Weighted clusters for a compass-type model on a six-coordinated tetragonal net, K = (−0.2, −1)

Spins 1/2 with Pauli matrices σ = (X, Y, Z) sit on an infinite six-coordinated tetragonal net. Its 3D cell has eight sites (A1 to A8), and A2(0,1,0) is A2 shifted by (0,1,0) cells. Each cell's 24 bonds form two symmetry classes:
class 1, K₁ = −0.2: x-bonds A1–A2, A1–A2(0,1,0), A1–A4, A1–A4(1,0,0), A2–A8, A2–A8(1,0,0), A4–A8, A4–A8(0,1,0); y-bonds A3–A5, A3–A5(1,0,0), A3–A6, A3–A6(0,−1,0), A5–A7, A5–A7(0,−1,0), A6–A7, A6–A7(1,0,0) (making sheets)
class 2, K₂ = −1: z-bonds A1–A3, A1–A7(0,0,−1), A2–A5(1,0,−1), A2–A6(0,−1,0), A3–A8(0,0,1), A4–A5(0,1,0), A4–A6(−1,0,−1), A7–A8 (making chains)
H = Σ K σᵞᵢσᵞⱼ counts each bond once. Here γ is the bond's own axis. Bound the ground-state energy per site, e.

Bounds are rounded outwards (lower ones down, upper ones up), and a tiny safety margin can shift even round values. Gaps and percentages come from the printed numbers.

Let k₁, k₂ be the means of ⟨σᵞσᵞ⟩ over each class. Then e = −0.4 k₁ − k₂. A symmetry that permutes the bonds' axes permutes X, Y and Z with them, by a rotation that includes time reversal if the permutation is odd. A site's half of its bonds splits by axis into anticommuting sums, with norms (0.4, 1) at A1. Their squares add, so e ≥ −√(0.4² + 1²) ≥ −1.0771.

Any state bounds e from above. These repeat a unit along the given cell vectors, perhaps with commuting or disjoint gates on top, so that interval arithmetic can evaluate them on the infinite lattice.
optimized unit | repeated by | e ≤
eight unentangled spins | (1,0,0) (0,1,0) (0,0,1) | −1 + 10⁻⁶
eight spins with 24 commuting gates exp(−iθSᶻSᶻ), one a bond, in local axes | (1,0,0) (0,1,0) (0,0,1) | −1.0099
one 16-site cluster | (1,1,0) (1,−1,0) (0,0,1) | −1.0025
one 16-site cluster joined by four 4-site gates | (1,1,0) (1,−1,0) (0,0,1) | −1.0025

For Anderson's cluster bound, spread one cell's total couplings, −3.2 for k₁ and −8 for k₂, over the matching terms in a cluster, to make an operator W. Averaged over its symmetry copies, ⟨W⟩ = 8e in the ground state, so e ≥ λ/8 for its lowest eigenvalue λ. The weights can be tuned, and other terms added with weights that cancel over equivalent places, since neither changes that average. These are six of 50 clusters tried with tuned weights, each the best trade-off of bound and simplicity in its size range, except III, picked as a weaker contrast:
I, a class-1 bond with three of its ten neighbours: A1, A2, A3, A6(0,−1,0), A8
II, A1 with four of its six neighbours and two further sites: A1, A2(0,1,0), A4(1,0,0), A3, A7(0,0,−1), A6, A6(0,0,−1)
III, a class-1 square with four of its 16 neighbours: A1, A2, A8, A4, A3, A7, A3(0,0,−1), A7(0,0,−1)
IV, A1 with its six neighbours and two further sites: A1, A2(0,1,0), A4(1,0,0), A2, A4, A3, A7(0,0,−1), A6, A6(0,0,−1)
V, A1 with its six neighbours and four further sites: A1, A2(0,1,0), A4(1,0,0), A2, A4, A3, A7(0,0,−1), A6, A6(0,0,−1), A6(0,−1,0), A6(−1,0,−1)
VI, A1 with its six neighbours and five further sites: A1, A2, A4, A8, A2(0,1,0), A4(1,0,0), A3, A7(0,0,−1), A6, A6(0,0,−1), A6(0,−1,0), A6(−1,0,−1)

The table has certified lower bounds on e, with the number of free weights in brackets. The gap is from a row's best bound to the best trial state's energy, relative to that energy's magnitude, 1.0099.
cluster | sites | bonds by class | equal weights | tuned weights | added pair terms | added four-site terms | gap | seconds
I | 5 | 3+2 | −1.0542 | −1.0479 (3) | −1.0479 (13) | −1.0479 (21) | 3.8% | 0.1
II | 7 | 4+4 | −1.0344 | −1.0296 (2) | −1.0296 (10) | −1.0287 (18) | 1.9% | 0.3
III | 8 | 4+4 | −1.0771 | none free | −1.0732 (6) | −1.0590 (11) | 4.9% | 0.6
IV | 9 | 6+4 | −1.0340 | −1.0243 (3) | −1.0243 (18) | not run | 1.4% | 0.3
V | 11 | 8+6 | −1.0268 | −1.0168 (5) | −1.0168 (31) | not run | 0.68% | 1
VI | 12 | 10+6 | −1.0281 | −1.0167 (6) | −1.0164 (46) | not run | 0.64% | 5
On VI, tuned weights close 63% of the gap from −1.0281 and added pair terms 1.6%. The 7 sites of II beat the 8 of III by 0.0303.

Number the sites of V from 1 to 11. Each row's terms share its weight evenly.
for | terms | equal weight | mean in a ground state of that W | tuned weight
k₁ | 1–2, 1–3 | −0.8 | 0.120 | −1
k₁ | 1–4, 1–5 | −0.8 | 0.120 | −1
k₁ | 6–8, 7–9 | −0.8 | 0.167 | −0.6
k₁ | 6–10, 7–11 | −0.8 | 0.167 | −0.6
k₂ | 1–6, 1–7 | −8/3 | 0.949 | −6.8
k₂ | 2–8, 3–9 | −8/3 | 0.980 | −0.6
k₂ | 4–10, 5–11 | −8/3 | 0.980 | −0.6
Equal weights let k₂ be 0.949 on 1–6 but 0.980 on the equivalent 4–10. Tuning gives these two terms the weights −3.4 and −0.30, and both means become 0.978 in a mixture of the tuned W's lowest states. With these rounded weights, interval Cholesky factorization proves W ≥ −8.1338, so e ≥ −1.0168.

The best lower bound is the table's entry for VI with added pair terms, whose certificate isn't printed. So −1.0164 ≤ e ≤ −1.0099, which is 0.0099 to 0.0164 below the unentangled state's −1. Diagonalizing 16 sites with periods (1,1,0) (1,−1,0) (0,0,1) gives an uncertified −1.0108.
uncertified mean | optimum of cluster VI | best trial state | difference × coefficient in e
k₁ | 0.0940 | 0.0496 | 0.0178
k₂ | 0.9788 | 0.9901 | −0.0113
The last column adds up to 0.0065, which is cluster VI's gap.

Retuning cluster V, without added terms, at other values of K₁ gives these bounds, beside its uncertified means:
K₁ | e ≥ | k₁ | k₂
−0.8 | −1.7204 | 0.91 | 0.26
−0.6 | −1.3706 | 0.82 | 0.39
−0.4 | −1.1050 | 0.43 | 0.76
0 | −1.0001 | 0.00 | 1.00
0.2 | −1.0168 | −0.10 | 0.98
0.6 | −1.3706 | −0.82 | 0.39
Used as a trial state at another K₁, the original ground state has energy e + (2k₁)(K₁ + 0.2), which can't be below that row's bound. Since e ≤ −1.0099, K₁ = 0 gives k₁ ≥ (−1.0001 + 1.0099)/0.4 ≥ 0.024 and K₁ = −0.4 gives k₁ ≤ (−1.1050 + 1.0099)/(−0.4) ≤ 0.238.